Sums of squares for a spin-½ chain with XYY, YYX, YZY, XZ and ZX terms

Each site n ∈ ℤ has a spin ½, with Pauli matrices Xₙ, Yₙ, Zₙ, and

H = Σₙ [−XₙYₙ₊₁Yₙ₊₂ − YₙYₙ₊₁Xₙ₊₂ − 0.5 (YₙZₙ₊₁Yₙ₊₂ + XₙZₙ₊₁ + ZₙXₙ₊₁)].

Bound the ground-state energy per site, e, by writing H as a constant plus squares.

Bounds are rounded outwards (lower ones down, upper ones up), but values after ≈ are rounded to the nearest. Gaps come from the printed numbers.

Term by term, e ≥ −3.5. Anticommuting terms do better, with a term shared among its translates where that helps: (−0.5X₁Y₂Y₃ − 0.5X₁Z₂ − 0.5X₂Y₃Y₄)² = 0.75, (−0.5Y₁Z₂Y₃ − 0.25Z₂X₃ − 0.25Z₃X₄)² = 0.375 and (−(1/3)Y₁Y₂X₃ − (1/3)Y₂Y₃X₄ − (1/3)Y₃Y₄X₅)² = 1/3, so e ≥ −√0.75 − √0.375 − √(1/3) ≥ −2.056.

A square A†A has a nonnegative mean, and a Pauli string's lies in [−1, 1]. Write ≃ for equality once summed over translates.
A = 3 − 2Y₁Y₂X₃ − 2Y₂Y₃X₄ has A†A = 17 − 12Y₁Y₂X₃ − 12Y₂Y₃X₄ ≃ 17 − 24Y₁Y₂X₃.
B = 2 − X₁Z₂ − 2X₂Y₃Y₄ − Y₂Z₃Y₄ has B†B = 10 − 4X₁Z₂ − 4Z₂X₃ − 8X₂Y₃Y₄ − 4Y₂Z₃Y₄ ≃ 10 − 4X₁Z₂ − 4Z₁X₂ − 8X₁Y₂Y₃ − 4Y₁Z₂Y₃.
The summand of H is then ≃ (1/24) A†A + (1/8) B†B − 47/24, so e ≥ −47/24 ≈ −1.9583.

A better choice:
C = 6 − 4Z₃X₄ − 2Y₁Y₂X₃ − 3Y₂Y₃X₄ − 2X₃Y₄Y₅ − 2Y₃Z₄Y₅ has C†C = 73 − 56Z₃X₄ − 24Y₁Y₂X₃ − 36Y₂Y₃X₄ − 40X₃Y₄Y₅ − 40Y₃Z₄Y₅ + 12Y₂Z₃Z₄Y₅ + 8Y₁Y₂Y₄Y₅ ≃ 73 − 56Z₁X₂ − 40X₁Y₂Y₃ − 60Y₁Y₂X₃ − 40Y₁Z₂Y₃ + 12Y₁Z₂Z₃Y₄ + 8Y₁Y₂Y₄Y₅.
D = 10 − 6X₁Z₂ − 5X₁Y₂Y₃ − 7X₂Y₃Y₄ − 2Y₂Y₃X₄ − 3Y₂Z₃Y₄ has D†D = 223 − 120X₁Z₂ − 42Z₂X₃ − 12X₃Z₄ + 28Z₂Z₄ + 20X₁X₄ − 100X₁Y₂Y₃ − 140X₂Y₃Y₄ − 40Y₂Y₃X₄ − 60Y₂Z₃Y₄ ≃ 223 − 132X₁Z₂ − 42Z₁X₂ + 28Z₁Z₃ + 20X₁X₄ − 240X₁Y₂Y₃ − 40Y₁Y₂X₃ − 60Y₁Z₂Y₃.
E = 7 − 5Y₁Y₂X₃ + 2X₂Y₃Y₄ − 5Y₂Y₃X₄ + 2X₃Y₄Y₅ − 7Y₃Y₄X₅ − Y₃Z₄Y₅ has E†E = 157 + 4Z₃X₄ − 14X₄Z₅ − 20Z₂Z₄ − 28Z₃Z₅ − 28X₂X₅ − 70Y₁Y₂X₃ + 28X₂Y₃Y₄ − 70Y₂Y₃X₄ + 28X₃Y₄Y₅ − 98Y₃Y₄X₅ − 14Y₃Z₄Y₅ − 20Y₁Z₂Z₃Y₄ − 20Y₂Z₃Z₄Y₅ − 20Y₁Y₂Y₄Y₅ ≃ 157 − 14X₁Z₂ + 4Z₁X₂ − 48Z₁Z₃ − 28X₁X₄ + 56X₁Y₂Y₃ − 238Y₁Y₂X₃ − 14Y₁Z₂Y₃ − 40Y₁Z₂Z₃Y₄ − 20Y₁Y₂Y₄Y₅.
The summand of H is then ≃ 0.0064 C†C + 0.00356 D†D + 0.00199 E†E − 1.57351 − 0.00222 X₁Z₂ − 0.00004 Z₁X₂ − 0.00416 Z₁Z₃ − 0.01548 X₁X₄ − 0.00104 X₁Y₂Y₃ + 0.00002 Y₁Y₂X₃ − 0.00254 Y₁Z₂Y₃ + 0.0028 Y₁Z₂Z₃Y₄ − 0.0114 Y₁Y₂Y₄Y₅, so e ≥ −1.61321, after subtracting the sizes of the leftover strings.

Matrix-product states of bond dimension χ give e ≤ −1.322 (χ = 2), −1.339 (χ = 4) and −1.349 (χ = 8 to 32). From its unrounded means, the best has ⟨C†C⟩ = 10.1, ⟨D†D⟩ = 27 and ⟨E†E⟩ = 36. With their weights these contribute 0.065 + 0.096 + 0.072 = 0.233 to its excess of about 0.264 over −1.61321, and the leftover strings the rest. The best product state found has −0.927, which puts the correlation energy at about 0.422. Gaps to −1.349 below are fractions of that.

A semidefinite program finds the best squares built from all strings, of limited length, in a window of sites, with leftover terms of H bounded by their size:

most factors | most sites spanned | window | strings | e ≥ | gap | time
1 | 1 | 4 | 13 | −3.5 | 510% | 0.02 s
1 | 1 | 12 | 37 | −3.5 | 510% | 0.03 s
2 | 2 | 4 | 40 | −1.669 | 76% | 0.04 s
2 | 2 | 10 | 112 | −1.636 | 68% | 0.5 s
2 | 3 | 6 | 100 | −1.462 | 27% | 0.3 s
3 | 3 | 4 | 112 | −1.532 | 43% | 0.2 s
3 | 3 | 6 | 208 | −1.387 | 9.0% | 3 s
2 | 3 | 10 | 184 | −1.447 | 23% | 3 s

So −1.387 ≤ e ≤ −1.349. The lower bound comes from the row (3, 3, 6), by a separate certificate that is not printed. The row (2, 3, 6) falls from −1.462 to −1.539 when the squares may not use Yₙ anywhere, −1.495 without XₙYₙ₊₁, −1.495 without YₙXₙ₊₁, −1.482 without YₙYₙ₊₁, −1.482 without ZₙXₙ₊₁, −1.482 without XₙZₙ₊₁, −1.477 without ZₙYₙ₊₁ and −1.477 without YₙZₙ₊₁. Other strings, which it uses no more than these, were not tested.

uncertified mean | best row's optimum | trial state
XₙYₙ₊₁Yₙ₊₂ | 0.507 | 0.467
YₙYₙ₊₁Xₙ₊₂ | 0.507 | 0.467
YₙZₙ₊₁Yₙ₊₂ | −0.209 | −0.221
XₙZₙ₊₁ | 0.477 | 0.526
ZₙXₙ₊₁ | 0.477 | 0.526
ZₙZₙ₊₂ | 0.260 | 0.245
XₙXₙ₊₃ | 0.361 | 0.309
YₙZₙ₊₁Zₙ₊₂Yₙ₊₃ | 0.222 | 0.195
YₙYₙ₊₁Yₙ₊₃Yₙ₊₄ | 0.364 | 0.262